Bounds on ground-state correlations in the Kondo–Hubbard model on the square lattice with flux π at n = 5/6

Spin-½ electrons move on an infinite two-dimensional lattice with sites A and B in each cell. Each site i also has a localized spin ½, labelled i′. Each cell's bonds, with the far end's cell offset in brackets, are of two types:
  α: A–B, B–A(1,0), with t = 1
  β: A–A(0,1), with t = 1; B–B(0,1), with t = −1
Each site has four bonds.

  H = −Σ_bonds t T_ij + Σ_sites [U d_i + J_K S_i·S_i′],

with T_ij = Σ_σ (c†_iσ c_jσ + h.c.), n_i = n_i↑ + n_i↓, d_i = n_i↑ n_i↓ and S_i the spin at i. Here U = 1 and J_K = 6. There are n = 5/6 electrons per site, or 5/3 per cell, and e is the ground-state energy per site. What can be proved about ⟨S(A00)·S(A00′)⟩ and ⟨d(A00)⟩ and about other local means, in any ground state averaged over the translations and point symmetries of H? Sites are named by position, so B10 is site B of cell (1,0).

Bounds and proved ranges are rounded outwards (lower ends down, upper ends up), and a tiny safety margin can shift even round values. Percentages and ratios come from the printed numbers.

Averaging also over spin rotations changes none of the means bounded here. The state's expectation values (moments) have the given density, and obey four more kinds of constraint. Minimizing and maximizing a mean over all symmetric moments that do so is a semidefinite program, whose dual certifies the range. Symmetries may change signs of c, so within a type a hopping on a bond of opposite t counts with a minus sign.

Positivity: ⟨O†O⟩ ≥ 0 for every O on one bond, and for all linear combinations of the following. Operators are taken from windows: those of radius 0 to 2, counted in bonds, around the site A00 hold 1, 5 and 13 sites. The largest supplies c_i; {b_i, S_i′ c_i}. That of radius 1 supplies S_i; {n_i, n_i², S_i S_i′}; c_i c_i; c†_i c_j; c_i c_j; ñ_i c_j; S_i c_j; c†_i c_j c_j; S_i S_j; ñ_i c_l. Here a pair i, j is a bond; l is two bonds from i; ñ_i = n_i − 1; b_iσ = (2n_i,−σ − 1)c_iσ. Adjoints and all spin components are included, and an index may be primed. These involve 776 moments and give e ≥ −4.221.

Energy: a ground state lies below every trial state. Uncorrelated sites, filled at random so as to minimize just the on-site terms, have energy −3.75. A Fermi sea among frozen local spins in a tripled cell (a net spin of 0.05 per site, densities that differ by up to 0.25 on equivalent sites) gives e ≤ −2.129. Separate strips holding 3/4 of the bonds, in matrix-product states of bond dimension 120, give e ≤ −4.074. So the moments' energy is held below −4.074.

Stationarity: ⟨[H, O]⟩ = 0 for every number-conserving O. A search among O of low degree gave 21 independent equations with no new moments, raising the bound to −4.215.

Stability: the state is a ground state of H − μN for some chemical potential μ, so ⟨O†[H − μN, O]⟩ ≥ 0. This is imposed for linear combinations of one-site operators from the window of radius 1. Since μ is unknown, they have to conserve N. For Hermitian O it is the sum rule ⟨[O, [H, O]]⟩ ≥ 0, and with X_ij = Σ_σ (c†_iσ c_jσ + h.c.) n_i,−σ:
  O = n(A00) gives 2⟨T(A00,B00)⟩ + 2⟨T(A00,A01)⟩ ≥ 0;
  O = d(A00) gives 2⟨X(A00,B00)⟩ + 2⟨X(A00,A01)⟩ ≥ 0;
  O = Sᶻ(A00) gives −4⟨S(A00)·S(A00′)⟩ + 0.5⟨T(A00,B00)⟩ + 0.5⟨T(A00,A01)⟩ ≥ 0.

The table has the proved ranges as constraints are added, and then as some are weakened again.
constraints | ⟨S(A00)·S(A00′)⟩ | ⟨d(A00)⟩ | seconds
single bonds and energy | −0.626 to −0.160 | 0.0000 to 0.2053 | 0.2
positivity and energy | −0.624 to −0.504 | 0.0000 to 0.0516 | 6
+ stationarity | −0.610 to −0.541 | 0.0030 to 0.0368 | 5
+ stability | −0.609 to −0.541 | 0.0037 to 0.0368 | 6
all four, with the mean-field ceiling −2.129 | −0.610 to −0.189 | 0.0035 to 0.2450 | 6
no energy ceiling | −0.610 to 0.001 | 0.0035 to 0.4167 | 5
no energy ceiling and no stability | −0.611 to 0.209 | 0.0000 to 0.4167 | 4
For ⟨S(A00)·S(A00′)⟩, stationarity narrows the range by 43%, and stability then narrows it by 1.4%. With no ceiling it is 9.0 times as wide, and there stability cuts 25% of the range. For ⟨d(A00)⟩, stationarity narrows the range by 34%, and stability then narrows it by 2.1%. With no ceiling it is 12 times as wide.

With all constraints, and P_ij = c†_i↑ c†_i↓ c_j↓ c_j↑ + h.c., the proved ranges are these, beside uncertified values.
mean | bonds apart | proved range | best trial state | mean field
⟨d(A00)⟩ | 0 | 0.0037 to 0.0368 | 0.0096 | 0.0817
⟨T(A00,A01)⟩ | 1 | 0.111 to 0.482 | 0.326 | 0.659
⟨T(A00,A02)⟩ | 2 | −0.357 to 0.344 | −0.095 | 0.107
⟨S(A00)·S(A00′)⟩ | 0 | −0.609 to −0.541 | −0.603 | −0.154
⟨S(A00)·S(B00)⟩ | 1 | −0.062 to 0.036 | −0.004 | −0.076
⟨S(A00′)·S(A01′)⟩ | 1 | −0.183 to 0.101 | 0.017 | −0.108
⟨S(B00′)·S(B10′)⟩ | 2 | −0.350 to 0.250 | 0.000 | 0.250
⟨S(B00)·S(B10)⟩ | 2 | −0.192 to 0.193 | 0.000 | 0.095
⟨n(A00) n(B00)⟩ | 1 | 0.595 to 0.817 | 0.685 | 0.649
⟨n(B00) n(A01)⟩ | 2 | 0.552 to 0.841 | 0.692 | 0.684
⟨P(A00,B00)⟩ | 1 | −0.043 to 0.063 | 0.004 | 0.041

The sign of the spin correlation is antiferromagnetic for ⟨S(A00)·S(A00′)⟩, and left open for ⟨S(A00)·S(B00)⟩, ⟨S(A00′)·S(A01′)⟩, ⟨S(B00′)·S(B10′)⟩ and ⟨S(B00)·S(B10)⟩. The ranges exclude the mean-field value of ⟨d(A00)⟩, ⟨T(A00,A01)⟩, ⟨S(A00)·S(A00′)⟩ and ⟨S(A00)·S(B00)⟩. The energy itself is known to 44% of the 0.324 gained over the uncorrelated sites: −4.215 ≤ e ≤ −4.074.